Frustrating spins 3/2 on a pair of butterflies sharing a wing tip

All 7 sites have spin s = 3/2. H = Σ J Sᵢ·Sⱼ over 10 bonds:
J = 2 on 1–3, 2–4, 4–5, 6–7
J = 1 on 1–4, 2–3, 4–6, 5–7
J = x on 1–2, 5–6
As x rises from 0, bound the first point x* at which the ground state's total spin changes.

Bounds are rounded outwards (lower ones down, upper ones up), and the intercepts and slopes of the states' lines are rounded up. Percentages come from the printed bounds.

Write H = A + xB. For x ≤ 0, Lieb–Mattis applies to the sublattices {1,2,5,6} and {3,4,7}, of spins 4×3/2 = 6 and 3×3/2 = 9/2, so S = 3/2. Let E be the lowest energy with S = 3/2, and F that of the other 10 sectors. Certified diagonalization (0.1 s) gives, at x = 0:
S | multiplets | energy ≥ | slope ⟨B⟩ ≤
1/2 | 210 | −30.695 | 3.989
3/2 | 364 | −33.595 | 4.286
5/2 | 426 | −31.131 | 4.292
7/2 | 400 | −27.813 | 4.284
9/2 | 315 | −23.508 | 4.318
The 6 sectors left out have energy ≥ −18.287.

Split B into solvable pieces:
  S₁·S₂ ≥ −(3/2)×(3/2 + 1) = −3.75; likewise S₅·S₆
So B ≥ −2×3.75 = −7.5. By Weyl, F ≥ −31.131 − 7.5x while E's state at x = 0 gives E ≤ −33.594 + 4.286x, so x* ≥ 2.463/11.786 ≥ 0.208.

E and F are concave, so they lie above their chords and below their states' lines ⟨A⟩ + x⟨B⟩. The spin holds while one of E's lines is under F's chords, and has changed once one of F's lines is under E's chords. A coarse scan first finds the spin changed at x = 1.5, so start there.
x = 1.5: E ≥ −27.85 with line −30.703 + 1.903x, and F ≥ −27.913 (S = 1/2) with line −26.892 − 0.68x.
  −33.594 + 4.286x minus F's chord is −2.463 at 0 and 0.748 at 1.5, so x* ≥ 1.5×2.463/3.211 ≥ 1.15.
  −26.892 − 0.68x minus E's chord is 6.703 at 0 and −0.062 at 1.5, so x* ≤ 1.5×6.703/6.765 ≤ 1.49.
x = 1.3: E ≥ −28.384 with line −32.555 + 3.21x, and F ≥ −27.944 (S = 1/2) with line −28.667 + 0.557x.
  [0, 1.3] is safe: at worst, at 1.3, −28.382 < −27.944.
  −30.703 + 1.903x minus F's chord is −0.2851 at 1.3 and 0.0645 at 1.5, so x* ≥ 1.3 + 0.2×0.2851/0.3496 ≥ 1.463.
  −26.892 − 0.68x minus E's chord is 0.608 at 1.3 and −0.062 at 1.5, so x* ≤ 1.3 + 0.2×0.608/0.67 ≤ 1.482.
x = 1.47: E ≥ −27.9109 with line −31.1414 + 2.1978x, and F ≥ −27.8975 (S = 1/2) with line −27.3899 − 0.3452x.
  [1.3, 1.47] is safe: at worst, at 1.47, −27.910 < −27.898.
  −31.1414 + 2.1978x minus F's chord is −0.013134 at 1.47 and 0.0683 at 1.5, so x* ≥ 1.47 + 0.03×0.013134/0.081434 ≥ 1.4748.
  −27.3899 − 0.3452x minus E's chord is 0.013556 at 1.47 and −0.0577 at 1.5, so x* ≤ 1.47 + 0.03×0.013556/0.071256 ≤ 1.4758.

So 1.4748 ≤ x* ≤ 1.4758. The width is 0.068% of the lower end, and Weyl's bound reached 14% of that end. To first order in x, S = 1/2 would cross at (−30.695 + 33.595)/(4.286 − 3.989) ≈ 9.76. Classical spins start to cant near 1.33. Further diagonalization finds a ground state with S = 1/2 at x = 1.48, 1.5 and 2; S = 3/2 at x = 3, 5 and 10.